Ground-state bootstrap of two coupled Kerr oscillators with one-photon driving

Bosonic modes a and b have, with no cut-off on the number of quanta,
  H = a†²a² + 2a†a − (a† + a) + b†²b² + 2b†b − (b† + b) + 2(a†²b + b†a²).
Bound its lowest eigenvalue E₀ on both sides.

Bounds, including derived ones, are rounded outwards (lower ones down, upper ones up). Widths and growth factors come from the printed numbers, and keep two significant digits.

Means are taken in a ground state, averaged over complex conjugation, so they are real. The equations of motion are
  [a, H] = 2a†a² + 4a†b + 2a − 1
  [b, H] = 2b†b² + 2a² + 2b − 1
Stationarity, ⟨[O, H]⟩ = 0, gives
  O = a: 2⟨a†a²⟩ + 4⟨b†a⟩ + 2⟨a⟩ − 1 = 0
  O = b: 2⟨b†b²⟩ + 2⟨a²⟩ + 2⟨b⟩ − 1 = 0
  O = a²: 4⟨a†a³⟩ + 8⟨a†ab⟩ + 6⟨a²⟩ − 2⟨a⟩ + 4⟨b⟩ = 0
  O = a†b: −2⟨a†b†a²⟩ + 2⟨b†²ab⟩ + 2⟨a†a²⟩ − 4⟨b†ab⟩ − ⟨a⟩ + ⟨b⟩ = 0
  O = ab: 2⟨a†a²b⟩ + 2⟨b†ab²⟩ + 2⟨a³⟩ + 4⟨b†²a⟩ + 4⟨ab⟩ − ⟨a⟩ − ⟨b⟩ = 0
No operator lowers the ground energy, so ⟨O†[H, O]⟩ ≥ 0:
  O = a: −2⟨a†²a²⟩ − 4⟨b†a²⟩ − 2⟨a†a⟩ + ⟨a⟩ ≥ 0
  O = a†: 2⟨a†²a²⟩ + 4⟨b†a²⟩ + 6⟨a†a⟩ − ⟨a⟩ + 2 ≥ 0
  O = b: −2⟨b†²b²⟩ − 2⟨b†a²⟩ − 2⟨b†b⟩ + ⟨b⟩ ≥ 0
  O = b†: 2⟨b†²b²⟩ + 2⟨b†a²⟩ + 6⟨b†b⟩ − ⟨b⟩ + 2 ≥ 0
  O = a†a: −8⟨b†a²⟩ + ⟨a⟩ ≥ 0
  O = a†b: 2⟨a†²b†a²b⟩ − 2⟨a†b†²ab²⟩ − 2⟨a†b†a³⟩ + 4⟨b†²a²b⟩ + 4⟨a†b†ab⟩ − 2⟨b†²b²⟩ − 2⟨b†a²⟩ + ⟨a†ab⟩ − ⟨b†ab⟩ + ⟨b⟩ ≥ 0

By themselves, squares O†O with O above degree 2 add nothing, since their leading terms can't cancel. They count in the rows that impose both ⟨O†O⟩ ≥ 0 and ⟨O†[H, O]⟩ ≥ 0. The table has the least and greatest ⟨H⟩ that the constraints allow, for all O up to a degree, from exactly checked semidefinite duals. The width between them is relative to 0.523, the best upper bound's gain over the best coherent state, whose energy is about −0.729.

constraints | free moments | lower | upper | width | seconds
squares only | 37 | −1.397 | none | — | 0.05
both, degree 2 | 55 | −1.397 | −0.635 | 1.5 | 0.1
both, degree 3 | 126 | −1.25172 | −1.2489 | 0.0054 | 2
both, degree 4 | 236 | −1.251606459 | −1.251606457 | 3.8×10⁻⁹ | 35

A trial state with 30 oscillator states a mode gives E₀ ≤ −1.251606458. With constraints left out at degree 3, each bound's distance from the opposite end of the best interval, [−1.251606459, −1.251606458], grows by the factor in brackets:

restriction | lower | upper
O above degree 2 only annihilates | −1.315 (×560) | −1.002 (×92)
O above degree 2 has at most one creation operator | −1.2530 (×12) | −1.186 (×24)
no O above degree 2 mixes modes | −1.272 (×180) | −1.014 (×88)
⟨O†[H, O]⟩ ≥ 0 only to degree 2, stationarity kept | −1.25195 (×3.0) | −1.215 (×14)
⟨O†O⟩ only to degree 2 | −1.330 (×690) | −1.157 (×35)

With ⟨H⟩ at most the trial state's energy, the constraints bound other means, beside uncertified values.

mean of | certified at degree 3 | an optimum with squares only
a†a | [0.4371, 0.4383] | 0.69
b†b | [0.62287, 0.62360] | 0.85
a†²a² | [0.46016, 0.46105] | 0.99
a† + a | [0.57138, 0.57191] | 0.61
a†² + a² | [−1.0991, −1.0980] | −1.55
a†b + b†a | [0.14574, 0.14640] | 0.051
a†b† + ab | [0.78122, 0.78209] | 0.97
a†b†ab | [0.26043, 0.26094] | 0.67

The best coherent state, rounded to a = 0.3 and b = 0.4, gives E₀ ≤ −0.722. On the Fock states |0, 0⟩, |0, 1⟩, |0, 2⟩, |1, 1⟩, |2, 0⟩,
  H = [0, −1, 0, 0, 0; −1, 2, −√2, −1, 2√2; 0, −√2, 6, 0, 0; 0, −1, 0, 4, 0; 0, 2√2, 0, 0, 6],
and the vector (1, 0.85, 0.17, 0.17, −0.35) gives E₀ ≤ −0.84. The ratio ⟨a†²a²⟩/⟨a†a⟩² is in [2.395, 2.414], so the quanta are bunched. The variance of a + a† is in [0.4480, 0.4522], below the vacuum's 1. The covariance of a†a and b†b is negative, in [−0.0129, −0.0113].